Three electrons in a triple well, in one dimension

Three electrons (ħ = m = 1) move in the continuum on the whole line, in the potential v(x) = −6 exp(−(x + 2.5)²/0.5625) − 5 exp(−(x − 0.5)²/0.5625) − 5 exp(−(x − 2.5)²/0.5625). They have the softened Coulomb repulsion w(r) = 2/√(r² + 0.25). E is the lowest doublet, and E′ the lowest quartet.

Bounds, including those on v, orbital energies and Onsager's cost, are rounded outwards (lower ones down, upper ones up). Gaps and the percentage recovered come from the printed numbers.

Cutting the line at ±6 with Neumann conditions can only lower E, and v ≥ −0.001 outside. With one, two or three electrons out there, their repulsion dropped and the rest bounded as below, the energy is at least −6.973 − 0.001 = −6.974, −4.027 − 2 × 0.001 = −4.029 or −3 × 0.001 = −0.003. So a lower bound for |x| < 6 holds on the whole line, up to −6.974.

Inside the cuts, orbitals 1 to 6 have energies of at least −4.027, −3.433, −3.118, −1.001, −0.817, −0.066. Dropping w gives E ≥ −2 × 4.027 − 3.433 = −11.487.

Onsager: w is positive definite, so the three electrons with countercharges 1.1, 0.7 and 0.8 at −2.5, 0.5 and 2.5 have energy ≥ 0, self-terms included. In place of their repulsion, v gains 1.1w(|x + 2.5|) + 0.7w(|x − 0.5|) + 0.8w(|x − 2.5|), at a cost of ½(3 + 1.1² + 0.7² + 0.8²)w(0) + 0.56w(2) + 0.77w(3) + 0.88w(5) ≤ 12.080. The new levels inside the cuts give E ≥ 2 × 0.333 + 0.381 − 12.080 = −11.033, recovering 15% of w's effect (about 3.00).

A preliminary trial state gives E ≤ −8.48. Bazley's inequality w ≥ P[P(w + c)⁻¹P]⁻¹P − c holds for any projection P and shift c > 0. If P keeps the orbital products with energy under the cutoff −8.48 + 3c, all others stay at or above −8.48, and a finite matrix gives the bound. Projected singly, the pairs in the orbitals (1,1,2), even or odd under exchange, would trade means for harmonic means:
pair | number | ⟨w⟩ | 1/⟨1/(w + 0.2)⟩ − 0.2
(1,1) even | 1 | 3.069 | 2.838
(1,2) odd | 1.5 | 0.538 − 0.0005 ≈ 0.538 | 0.506
(1,2) even | 0.5 | 0.538 + 0.0005 ≈ 0.539 | 0.506
First order is about −11.487 + 3.069 + 1.5 × 0.538 + 0.5 × 0.539 ≈ −7.342. The cutoff −7.88 keeps 20 doublets and gives −8.501. The best trial state's main configurations in the first eight orbitals have these uncertified weights.
orbitals | energy | in that matrix's lowest state | in the best trial state (hard-wall orbitals)
(1,2,2) | −4.027 − 2 × 3.433 = −10.893 | 0.6354 | 0.6338
(1,3,3) | −4.027 − 2 × 3.118 = −10.263 | 0.3468 | 0.3470
(1,2,5) | −4.027 − 3.433 − 0.817 = −8.277 | 0.0096 | 0.0083
(1,2,4) | −4.027 − 3.433 − 1.001 = −8.461 | 0.0062 | 0.0059
(1,2,3) | −4.027 − 3.433 − 3.118 = −10.578 | 0.0010 | 0.0012
(2,2,4) | −2 × 3.433 − 1.001 = −7.867 | left out | 0.0006
(1,2,6) | −4.027 − 3.433 − 0.066 = −7.526 | left out | 0.0004
all others | – | 0.0010 | 0.0028

Rayleigh–Ritz with walls at ±6 gives upper bounds, and gaps are relative to w's effect, 3.00.
c | cutoff | Neumann states | lower | upper | gap | time
0.2 | −7.88 | 20 | −8.501 | −8.473 | 0.93% | 50 ms
0.7 | −6.38 | 52 | −8.4867 | −8.4810 | 0.19% | 60 ms
1.5 | −3.98 | 132 | −8.48407 | −8.48337 | 0.023% | 80 ms
3 | 0.52 | 484 | −8.48367 | −8.48355 | 0.0040% | 0.25 s
5 | 6.52 | 1271 | −8.483614 | −8.483581 | 0.0011% | 1.7 s
At the fixed cutoff 0.52, c = 0.15 gives −8.483814, c = 1.5 gives −8.483709, c = 3 gives −8.483665 and c = 3.3 gives only the omitted states' 0.52 − 3 × 3.3 = −9.38. Altogether −8.483614 ≤ E ≤ −8.483581.

The same method encloses the other state.
state | bound without w (inside the cuts) | main orbitals and weight | lower | upper | minus E
lowest quartet | −10.578 | (1,2,3), 99% | −8.449304 | −8.449281 | [0.034277, 0.034333]

Other repulsions give:
w | E | E′ − E
0.2/√(r² + 0.25) | [−11.07457, −11.07407] | [0.71384, 0.71436]
0.5/√(r² + 0.25) | [−10.4709, −10.4684] | [0.43144, 0.43397]
1/√(r² + 0.25) | [−9.58692, −9.58657] | [0.08384, 0.08424]
3/√(r² + 0.25) | [−7.43033, −7.43026] | [0.01691, 0.01704]